Cutting a ring of 9 sites with bonds to first and second neighbours into fragments: lower bounds in the Hubbard model

The nine sites have one orbital each, and the 18 bonds are 1–2–…–9, 1–3, 1–8, 1–9, 2–4, 2–9, 3–5, 4–6, 5–7, 6–8 and 7–9. The Hamiltonian is H = −t Σ hᵢⱼ + U Σ nᵢ↑nᵢ↓, where hᵢⱼ = Σσ (c†ᵢσ cⱼσ + h.c.) hops along a bond. Here t = 1 and U = 3, so energies are in units of t.

We bound E₀, the lowest energy of this finite lattice model with five electrons, using interacting pieces of at most five sites.

Bounds are rounded outwards (lower ones down, upper ones up, after a tiny safety margin that can shift even round values), unless marked “about”. Gaps and percentages come from the printed numbers.

From above, the best determinant found gives −11.664 and a Lanczos vector of spin 1/2 over 3024 determinants gives E₀ ≤ −12.091, with a hopping energy of −13.3. For a lower bound, put xᵢ = nᵢ − 1 and qᵢ = xᵢ²/2. Since Σxᵢ = −4, the on-site terms equal 3Σqᵢ − 6, and any multiple μ(Σxᵢ + 4) can be subtracted. If H is cut into pieces, E₀ is at least the sum of their lowest eigenvalues, each taken over all electron numbers N and spins S (Anderson's bound).

Start with the stars (a site and its neighbours). Each term is shared equally among those of the nine pieces that contain it. Here μ = −1.8, which leaves a constant of 1.2. Like pieces share a row.

piece | how many | N, S | energy ≥
−0.25(h₁₂ + h₂₃ + h₃₄ + h₄₅) − (1/3)(h₁₃ + h₂₄ + h₃₅) + 0.6(q₁ + q₂ + q₃ + q₄ + q₅) + 0.36(x₁ + x₂ + x₃ + x₄ + x₅) | 9 | 3, 1/2 | −1.746

So E₀ ≥ 1.2 − 9×1.746 = −14.514. The pieces' ground states disagree: ⟨h₁₃⟩ is 0.67 in {1, 2, 3, 4, 9} but 0.78 in {1, 2, 3, 8, 9} (the symmetry-averaged trial state has 0.55), and ⟨q₁⟩ is 0.212 in {1, 2, 3, 4, 5} but 0.278 in {1, 2, 7, 8, 9} (the trial state has 0.265). Moving a little of a term to the piece where it contributes the higher energy raises the sum.

The next table tunes the shares, then adds a free-electron piece that spans the whole graph (its minimum is −Σ|one-electron levels|), and then lets overlapping pieces trade terms Sᵢ·Sⱼ, xᵢxⱼ and longer hops that cancel in the sum. Each entry has its own tuned μ.

pieces | how many | sites in each | equal | tuned | free piece | trades | gap/hopping energy | seconds
bonds | 18 | 2 | −19.321 | −19.321 | −13.606 | −13.606 | 11% | 0.3
stars | 9 | 5 | −14.511 | −14.356 | −12.843 | −12.510 | 3.2% | 0.9
connected triples | 36 | 3 | −19.654 | −18.310 | −12.985 | −12.972 | 6.6% | 0.6
triangles | 9 | 3 | −18.676 | −18.314 | −12.985 | −12.985 | 6.7% | 0.2
connected sets of four | 72 | 4 | −18.317 | −16.323 | −12.905 | −12.712 | 4.7% | 2.8
fused triangles (joined in pairs where they share a bond) | 9 | 4 | −16.726 | −16.323 | −12.905 | −12.763 | 5.1% | 0.3

For the stars, the three steps remove 6%, 63% and 14% of the equal shares' gap. Without the free piece, the tuned bonds, stars, connected triples, triangles, connected sets of four and fused triangles do worse than simply dropping U, which gives about −13.64.

Here is a whole certificate on the stars, with the shares from the column “trades” rounded. Here μ = −2.66, which leaves a constant of 4.64. Copies are images under the symmetries of H. A piece's slack is its mean in the symmetry-averaged trial state less its bound.

piece | copies | N, S | energy ≥ | slack
−0.34(h₁₂ + h₂₄ + h₄₅) + 0.23(h₁₄ + h₂₅) − 0.14h₁₅ − 0.09(h₂₃ + h₃₄) + 0.3(q₁ + q₅) + 0.94(q₂ + q₄) + 0.52q₃ + 0.19(x₁ + x₅) + 0.8(x₂ + x₄) + 0.43x₃ − 0.17(x₁x₂ + x₄x₅) − 0.03(x₁x₃ + x₃x₅) + 0.17(x₂x₃ + x₃x₄) + 0.06x₂x₄ − 0.01(S₁·S₂ + S₄·S₅) − 0.08(S₁·S₃ + S₃·S₅) + 0.01(S₂·S₃ + S₃·S₄) + 0.16S₂·S₄ | 9 | 3, 1/2 | −1.218 | 0.037
−0.14(h₁₂ + h₁₉ + h₂₃ + h₃₄ + h₄₅ + h₅₆ + h₆₇ + h₇₈ + h₈₉) − 0.66(h₁₃ + h₁₈ + h₂₄ + h₂₉ + h₃₅ + h₄₆ + h₅₇ + h₆₈ + h₇₉) − 0.46(h₁₄ + h₁₇ + h₂₅ + h₂₈ + h₃₆ + h₃₉ + h₄₇ + h₅₈ + h₆₉) + 0.14(h₁₅ + h₁₆ + h₂₆ + h₂₇ + h₃₇ + h₃₈ + h₄₈ + h₄₉ + h₅₉) + 0.25(x₁ + x₂ + x₃ + x₄ + x₅ + x₆ + x₇ + x₈ + x₉) | 1 | free | −6.271 | 0.170

So E₀ ≥ 4.64 − 9×1.218 − 6.271 = −12.593. The slacks of all copies add up to 0.503, which is this certificate's gap up to rounding, and 66% of that lies in the piece on {1, 2, 3, 4, 5} and its images. The best entry in the table of all the cuts gives −12.510 ≤ E₀ ≤ −12.091.